A few dressed operators in place of all of T1 and T2: 8 electrons in 6 orbitals of the molecule CCC(O)=NO

The molecule C₃H₇NO₂ (SMILES CCC(O)=NO, with its heavy atoms numbered from the left). Bond lengths in Å: C3–N 1.27; N–O6 1.40. We keep 8 electrons in 6 atom-centred combinations of RHF/6-31G* orbitals, and freeze the other 40. They are 1 = sp(N→O6), 2 = sp(O6→N), 3 = sp(N), 4 = p(O6), 5 = p(C3), 6 = p(N).

H = Σ h_pq E_pq + ½ Σ (pq|rs)(E_pq E_rs − δ_qr E_ps), where E_pq = a_p†a_q + b_p†b_q, and a and b annihilate up and down electrons. Our bounds are for this finite model, defined by these rounded integrals, with h_pq = h_qp, (pq|rs) = (qp|rs) = (rs|pq) and all others zero. All energies are in millihartree.
h11 = −4249, h22 = −4172, h33 = −3868, h44 = −3667, h55 = −2315, h66 = −3786, h12 = −444, h13 = −236, h15 = 1, h23 = −61, h34 = 3, h45 = 4, h46 = −94, h56 = −166
(11|11) = 907, (11|22) = 530, (11|33) = 652, (11|44) = 415, (11|55) = 344, (11|66) = 697, (22|22) = 979, (22|33) = 366, (22|44) = 762, (22|55) = 245, (22|66) = 395, (33|33) = 760, (33|44) = 311, (33|55) = 317, (33|66) = 634, (44|44) = 783, (44|55) = 221, (44|66) = 334, (55|55) = 624, (55|66) = 362, (66|66) = 714
(12|12) = 16, (13|13) = 63, (14|14) = 3, (15|15) = 2, (16|16) = 58, (23|23) = 5, (24|24) = 63, (26|26) = 2, (34|34) = 1, (35|35) = 2, (36|36) = 79, (46|46) = 3, (56|56) = 7
(11|12) = 17, (11|13) = 53, (11|23) = 7, (11|45) = 1, (11|46) = 4, (11|56) = −10, (22|12) = 9, (22|13) = 47, (22|23) = −33, (22|45) = 1, (22|46) = 3, (33|12) = −10, (33|13) = 8, (33|23) = 22, (33|46) = −6, (33|56) = −11, (44|12) = −5, (44|13) = 36, (44|23) = −26, (44|46) = −3, (44|56) = 2, (55|12) = 1, (55|13) = −20, (55|23) = 4, (55|45) = 2, (55|46) = −3, (55|56) = −5, (66|12) = −2, (66|13) = 15, (66|23) = 13, (66|46) = −4, (66|56) = −4
(12|13) = 9, (12|46) = 5, (12|56) = 1, (13|23) = −7, (13|46) = 5, (13|56) = −5, (14|15) = −1, (14|16) = 7, (14|24) = 2, (14|26) = 2, (14|35) = −1, (14|36) = 6, (15|16) = −4, (15|24) = −1, (15|35) = 1, (15|36) = −6, (16|24) = 13, (16|26) = 1, (16|34) = 1, (16|35) = −5, (16|36) = 29, (24|26) = 4, (24|34) = −3, (24|35) = −1, (24|36) = 8, (26|36) = 3, (34|36) = −3, (35|36) = −6

Can we bound the energy E of the lowest singlet to within 0.3 with a few well-chosen sums of cubic operators? The variational 2-RDM (two-electron reduced density matrix) lower bound, or bootstrap, is a semidefinite program. Its unknowns are the one- and two-body moments (expectation values), and it minimizes ⟨H⟩ under conditions that the true state meets. The moments that it finds, the minimizer, need not be those of any state. They can be taken real, and averaged over spin rotations. We start with the sum rules ⟨N⟩ = 8, ⟨E_pq N⟩ = 8⟨E_pq⟩ and ⟨S²⟩ = 0, and with ⟨O†O⟩ ≥ 0 for every O that removes two electrons (the P condition), adds two (Q) or moves one (G). The three-index conditions T1 and T2 are large, so we impose them only on a few chosen operators, such as eigenvectors of their matrices at the current minimizer. Each can give a separate inequality, or a row of a small matrix, which covers their combinations too. At each step we try further conditions, shortlist them by their results, and from that list keep the cheapest that meets the target, or else the cheapest that gains at least half as much as the best.

For orbital 1, say, α1 = a1†a1, β1 = b1†b1, α1′ = 1 − α1, n1 = E11, m1 = 2 − n1, q1 = n1 − 1, S1 is its spin, and z1 and s1 project on zero and single occupation. A configuration lists the number of electrons in each orbital. The upper bound comes from a trial state, here the lowest singlet eigenvector, at −18101.120. Its main configurations, with their weights rounded down, are 112211 36.3%, 112202 15.7%, 022211 15.1%, 202211 8.7%, 022202 8.1%, 112220 4.7%. Numbers are computed in floating point unless they are called proved. Proved bounds are rounded outwards. Unproved energies and gains can be off by 1 in their last digit, as we round them so that they add up. Working uses the printed numbers, an expectation value given without working uses the unrounded moments, and a 0 may be a small number rounded.

Step 1. P, Q and G give −18103.355, which leaves a gap of 2.235. We show a few of the moments, rounded, in units of 10⁻⁴. We mostly pick ones that differ a lot from the trial state's, or that a test below depends on.
moment | meaning | trial state | minimizer
S1·S2 | spin correlation of sp(N→O6) and sp(O6→N) | −4431 | −4454
S1·S5 | spin correlation of sp(N→O6) and p(C3) | −118 | −257
S1·S6 | spin correlation of sp(N→O6) and p(N) | 117 | 248
S2·S5 | spin correlation of sp(O6→N) and p(C3) | 112 | 243
S2·S6 | spin correlation of sp(O6→N) and p(N) | −124 | −255
E13² | a pair from sp(N) to sp(N→O6) | −292 | −383
E63² | a pair from sp(N) to p(N) | −115 | −153
Against the trial state, the minimizer changes the terms of H that move no electrons by −3.46. Among the others, it saves most on moving a pair from sp(N) to sp(N→O6) (−0.57), then a pair from sp(N) to p(N) (−0.30), then a pair from p(O6) to sp(O6→N) (−0.29).

Erdahl's T1 condition is ⟨O†O + OO†⟩ ≥ 0 for any sum O of products of three annihilators. The three-body terms cancel. T2 is like T1, but for products of a creator followed by two annihilators.
We count one eigenvector for each spin multiplet, and mark the quartets with a star. T1's lowest eigenvalues are −17, −16, −13, −12, −9.4, −8.2, −8.1, −4.6, −2.9, −1.6, −0.2. T2's lowest eigenvalues are −35, −35, −34, −31, −28, −28, −24, −24, −22, −21*, −21*, −20.

To find the numbered tests, we scan thousands of simple three-index inequalities at the minimizer, and pick a few that it breaks, favouring short ones with a large estimated gain.

(1) This tests the amplitude for moving two electrons from sp(O6→N) and p(C3) to sp(N→O6) and p(N) with the T2 operators u = b2†a1a2, v = b6†a1a6 and w = b6†a2a5, writing (u,v) for ⟨u†v + vu†⟩.
(u,u) = ⟨α1α2β2′ + α1′α2′β2⟩ = ⟨½ s2 + ⅔ S1·S2⟩ = ½(5950) + ⅔(−4454) ≈ 5.7
(v,v) = ⟨α1α6β6′ + α1′α6′β6⟩ = ⟨½ s6 + ⅔ S1·S6⟩ = ½(6155) + ⅔(248) ≈ 3243
(w,w) = ⟨α2α5β6′ + α2′α5′β6⟩ = ⟨¼ + ¼ q2q5 − ¼ q2q6 − ¼ q5q6 + ⅓ S2·S5 + ⅓ S2·S6 + ⅓ S5·S6⟩ = 2500 + ¼(−462) − ¼(658) − ¼(−3451) + ⅓(243) + ⅓(−255) + ⅓(−4532) ≈ 1568
(u,v) = ⟨−a2†b6†b2a6⟩ = ⟨⅔ S2·S6⟩ = ⅔(−255) = −170
(u,w) = ⟨a1†b6†b2a5⟩ = ⟨⅙ E12E65 + ⅓ E62E15⟩ = ⅙(8180) + ⅓(−4348) = −86
(v,w) = ⟨a1†a6†a5a2⟩ = ⟨⅙ E12E65 − ⅙ E62E15⟩ = ⅙(8180) − ⅙(−4348) = 2088
For O = 9u + v − w, (O,O) = 81(5.7) + 3243 + 1568 + 18(−170) − 18(−86) − 2(2088) ≈ −415, which is impossible. The trial state gives 327. Mixing in 415/742 ≈ 56% of the trial state would repair it, so alone it can close at most that much of the gap.

T2′ extends T2 by letting each of its two squares add its own single annihilators, on any of the same orbitals, to O. Three sets in braces give the orbitals for each of O's three factors. Eigenvectors halfway to the trial state are taken at the mean of its moments and the minimizer's.
A condition's cost is its number of Lagrange multipliers: one for an equation or inequality, and r(r + 1)/2 for each spin block with r rows, which makes 2034 for P, Q and G. Its gain is the rise in the bound when we add it and solve again.
To search for good orbitals for a type of condition, we estimate the gains of many choices, solve with up to three of the most promising, and list the best. Other candidates may just take the orbitals of a numbered test. In all we solve with 13 conditions, and list 11.
condition | cost | gain
lowest T1 eigenvector | 1 | 0.257
lowest T2 eigenvector | 1 | 0.518
(1) alone | 1 | 0.074
10 lowest T1 eigenvectors as separate inequalities | 10 | 0.344
10 lowest T2 eigenvectors as separate inequalities | 10 | 0.583
20 lowest T2 eigenvectors as separate inequalities | 20 | 0.692
8 lowest T1 eigenvectors halfway to the trial state as one matrix | 36 | 0.561
10 lowest T2 eigenvectors as one matrix | 46 | 0.617
10 lowest T1 eigenvectors as one matrix | 55 | 0.467
T2′ on the commutators [H, a_p] | 171 | 0.000
T1 on {2,5}{5,6}{1,2,4,6} | 281 | 0.128
We keep the lowest T2 eigenvector, and the gap falls to 1.717.

Step 2. The unit is now 10⁻⁵.
moment | meaning | trial state | minimizer
s5 | p(C3) singly occupied | 64121 | 64539
S1·S6 | spin correlation of sp(N→O6) and p(N) | 1166 | 1708
S2·S6 | spin correlation of sp(O6→N) and p(N) | −1238 | −1757
E13² | a pair from sp(N) to sp(N→O6) | −2922 | −3731
E65m5 | an electron from p(C3) to p(N), times holes in p(C3) | 57013 | 56712

T1's lowest eigenvalues are −110, −93, −50, −40, −31, −27, −21, −13. T2's lowest eigenvalues are −174, −166, −158, −145, −137, −136, −127, −122, −118, −113, −105, −104*. The lowest eigenvector of T2 begins 0.36 a2†b5a5 − 0.29 a1†b5a5 − 0.27 b3†b2b1 + 0.24 a1†b2a2 + 0.21 a1†b1a1. These terms carry 39% of its weight, and on their own give ⟨O†O + OO†⟩ = 8119, so the small terms are what makes it negative.

(2) This tests the amplitude for moving an electron from p(C3) to p(N) with the T1 operators u = a5b5a6, v = a5a6b6 and w = a3b3a5.
(u,u) = ⟨α5β5α6 + α5′β5′α6′⟩ = ⟨½ − ½ s5 + ½ q5q6⟩ = 525
(v,v) = ⟨α5α6β6 + α5′α6′β6′⟩ = ⟨½ − ½ s6 + ½ q5q6⟩ = 1995
(w,w) = ⟨α3β3α5 + α3′β3′α5′⟩ = ⟨½ − ½ m3 + ½ q5 + z3 − ½ m3q5⟩ = 40949
(u,v) = ⟨b6†b5 − b6†b5α5 − b6†b5α6⟩ = ⟨−½ E65n6 + ½ E65m5⟩ = −1004
(u,w) = ⟨−a6†b5†b3a3⟩ = ⟨−½ E53E63⟩ = −1519
(v,w) = ⟨a6†b6†b3a3⟩ = ⟨½ E63²⟩ = −753
For O = 20u + 10v + w, (O,O) = 400(525) + 100(1995) + 40949 + 400(−1004) + 40(−1519) + 20(−753) = −26971, which is impossible. The trial state gives 18739. So alone it can close at most 26971/45710 ≈ 59% of the gap.

We solve with 12 conditions, and list 10.
condition | cost | gain
lowest T1 eigenvector | 1 | 0.171
(2) alone | 1 | 0.036
8 lowest T1 eigenvectors as separate inequalities | 8 | 0.237
10 lowest T2 eigenvectors as separate inequalities | 10 | 0.476
6 lowest T1 eigenvectors halfway to the trial state as one matrix | 21 | 0.229
8 lowest T1 eigenvectors as one matrix | 36 | 0.293
10 lowest T2 eigenvectors as one matrix | 55 | 0.584
10 lowest T2 eigenvectors in one matrix with those kept | 66 | 0.644
20 lowest T2 eigenvectors as one matrix | 146 | 0.761
T2 on {1,2}†{4,5,6}{4,5,6} | 192 | 0.059
We keep the 10 lowest T2 eigenvectors as separate inequalities, and the gap falls to 1.241.

Step 3. The unit is now 10⁻⁴.
moment | meaning | trial state | minimizer
S1·S5 | spin correlation of sp(N→O6) and p(C3) | −118 | −152
S1·S6 | spin correlation of sp(N→O6) and p(N) | 117 | 150
S2·S6 | spin correlation of sp(O6→N) and p(N) | −124 | −155
E64 | an electron from p(O6) to p(N) | 1851 | 1870
E63² | a pair from sp(N) to p(N) | −115 | −144

T1's lowest eigenvalues are −6.6, −5.8, −5.3, −4.8, −3.2, −1.7, −1.5. T2's lowest eigenvalues are −13, −12, −11, −10, −10, −9.5, −9.3, −8.7, −8.3*, −8.2, −8.0, −7.9. The lowest eigenvector of T2 begins 0.27 b5†b2b1 + 0.21 a5†b5a5 − 0.18 a1†a6b1 + 0.17 a2†b5a5 + 0.17 a1†a5b2. These terms carry 21% of its weight, and on their own give ⟨O†O + OO†⟩ = 259.

condition | cost | gain
7 lowest T1 eigenvectors as separate inequalities | 7 | 0.135
10 lowest T2 eigenvectors as separate inequalities | 10 | 0.209
7 lowest T1 eigenvectors as one matrix | 28 | 0.212
7 lowest T1 eigenvectors halfway to the trial state as one matrix | 28 | 0.234
10 lowest T2 eigenvectors as one matrix | 46 | 0.274
10 lowest T2 eigenvectors halfway to the trial state as one matrix | 46 | 0.342
10 lowest T2 eigenvectors in one matrix with those kept | 211 | 0.478
We keep the 10 lowest T2 eigenvectors halfway to the trial state as one matrix, and the gap falls to 0.899.

Step 4.
moment | meaning | trial state | minimizer
S1·S5 | spin correlation of sp(N→O6) and p(C3) | −118 | −160
S1·S6 | spin correlation of sp(N→O6) and p(N) | 117 | 152
S2·S6 | spin correlation of sp(O6→N) and p(N) | −124 | −160
E64 | an electron from p(O6) to p(N) | 1851 | 1867
E63² | a pair from sp(N) to p(N) | −115 | −139
Against the trial state, the minimizer changes the terms of H that move no electrons by −1.42. Among the others, it saves most on moving an electron from p(O6) to p(N) (−0.34), then a pair from sp(N) to p(N) (−0.19), then a pair from p(O6) to sp(O6→N) (−0.12).

T1's lowest eigenvalues are −5.7, −5.2, −2.8, −2.1, −1.5, −1.4. T2's lowest eigenvalues are −8.3, −8.1, −7.7, −7.3, −6.8, −6.5, −6.0, −5.9, −5.5, −5.3, −5.1*, −5.1. The lowest eigenvector of T2 begins 0.27 b2†b5b3 + 0.26 a2†b5a3 + 0.25 b1†b5b3 + 0.24 a1†b5a3 − 0.20 b2†b6b3 − 0.20 a3†b5a2. These terms carry 34% of its weight, and on their own give ⟨O†O + OO†⟩ = 213.

condition | cost | gain
6 lowest T1 eigenvectors as separate inequalities | 6 | 0.079
10 lowest T2 eigenvectors as separate inequalities | 10 | 0.154
5 lowest T1 eigenvectors halfway to the trial state as one matrix | 15 | 0.103
6 lowest T1 eigenvectors as one matrix | 21 | 0.101
10 lowest T2 eigenvectors halfway to the trial state as one matrix | 39 | 0.265
10 lowest T2 eigenvectors as one matrix | 55 | 0.229
T2 on {1,2,3}†{3}{5,6} | 99 | 0.007
10 lowest T2 eigenvectors in one matrix with those kept | 466 | 0.378
We keep the 10 lowest T2 eigenvectors halfway to the trial state as one matrix, and the gap falls to 0.634.

Step 5.
moment | meaning | trial state | minimizer
S1·S5 | spin correlation of sp(N→O6) and p(C3) | −118 | −97
S2·S5 | spin correlation of sp(O6→N) and p(C3) | 112 | 90
S2·S6 | spin correlation of sp(O6→N) and p(N) | −124 | −103
E13 | an electron from sp(N) to sp(N→O6) | −22 | −3
E64 | an electron from p(O6) to p(N) | 1851 | 1873

T1's lowest eigenvalues are −3.7, −3.5, −2.3, −2.2, −1.3, −1.2. T2's lowest eigenvalues are −5.9, −5.3, −5.1, −4.7, −4.5, −4.1, −3.7, −3.6*, −3.5, −3.4*, −3.4, −3.1. The lowest eigenvector of T2 begins 0.35 a5†b6a5 + 0.34 a6†b5a5 + 0.32 b5†b6b5 − 0.18 b2†b6b2 − 0.17 a5†b6a6. These terms carry 40% of its weight, and on their own give ⟨O†O + OO†⟩ = 241.

condition | cost | gain
lowest T2 eigenvector | 1 | 0.037
6 lowest T1 eigenvectors as separate inequalities | 6 | 0.056
10 lowest T2 eigenvectors as separate inequalities | 10 | 0.080
6 lowest T1 eigenvectors as one matrix | 21 | 0.073
6 lowest T1 eigenvectors halfway to the trial state as one matrix | 21 | 0.081
10 lowest T2 eigenvectors as one matrix | 39 | 0.119
10 lowest T2 eigenvectors in one matrix with those kept | 681 | 0.267
We keep the 10 lowest T2 eigenvectors in one matrix with those kept, and the gap falls to 0.367.

Step 6.
moment | meaning | trial state | minimizer
m4 | holes in p(O6) | 481 | 487
q5 | excess electrons in p(C3) | −1826 | −1808
q6 | excess electrons in p(N) | 2308 | 2295
E23 | an electron from sp(N) to sp(O6→N) | 76 | 80
E64 | an electron from p(O6) to p(N) | 1851 | 1861

T1's lowest eigenvalues are −1.6, −1.4, −1.2, −0.9, −0.5. T2's lowest eigenvalues are −2.0, −1.9, −1.7, −1.7, −1.5, −1.4, −1.4, −1.2, −1.1*, −1.1*, −1.1, −1.0. The lowest eigenvector of T2 begins 0.37 b5†b6b5 − 0.28 a6†b5a5 − 0.20 b3†b6b5 + 0.19 a5†a6b5 + 0.18 b3†b2b1. These terms carry 32% of its weight, and on their own give ⟨O†O + OO†⟩ = 1783.

condition | cost | gain
lowest T2 eigenvector | 1 | 0.025
5 lowest T1 eigenvectors as separate inequalities | 5 | 0.021
4 lowest T1 eigenvectors halfway to the trial state as one matrix | 10 | 0.028
10 lowest T2 eigenvectors as separate inequalities | 10 | 0.052
5 lowest T1 eigenvectors as one matrix | 15 | 0.031
10 lowest T2 eigenvectors as one matrix | 39 | 0.063
10 lowest T2 eigenvectors in one matrix with those kept | 1018 | 0.118
We keep the 10 lowest T2 eigenvectors in one matrix with those kept, and the gap falls to 0.249.

These six additions cost 1795, and meet the target. Leaving out each addition in turn would lose 0.000, 0.000, 0.000, 0.000, 0.000 and 0.118. So step 5's addition, the costliest that the target can spare, could now be dropped, which would save 681 and leave a gap of 0.249. For comparison, P, Q and G would leave 1.320 with all of T1 at a cost of 2695, or 0.038 with all of T2′ at a cost of 30201.

For the conditions that we kept, the Lagrange multipliers write H as a constant plus terms with nonnegative expectation values (a sum-of-squares certificate, too long to print). Rounding them and the trial state, checking in exact arithmetic and rounding the result outwards proves −18101.370 ≤ E ≤ −18101.120.
Evaluating the certificate in the trial state shows where the remaining gap is, rounded so as to add up: 0.013 in P, 0.025 in Q, 0.083 in G, 0.005 in step 5's addition and 0.123 in step 6's addition. The other conditions have under 0.001 each.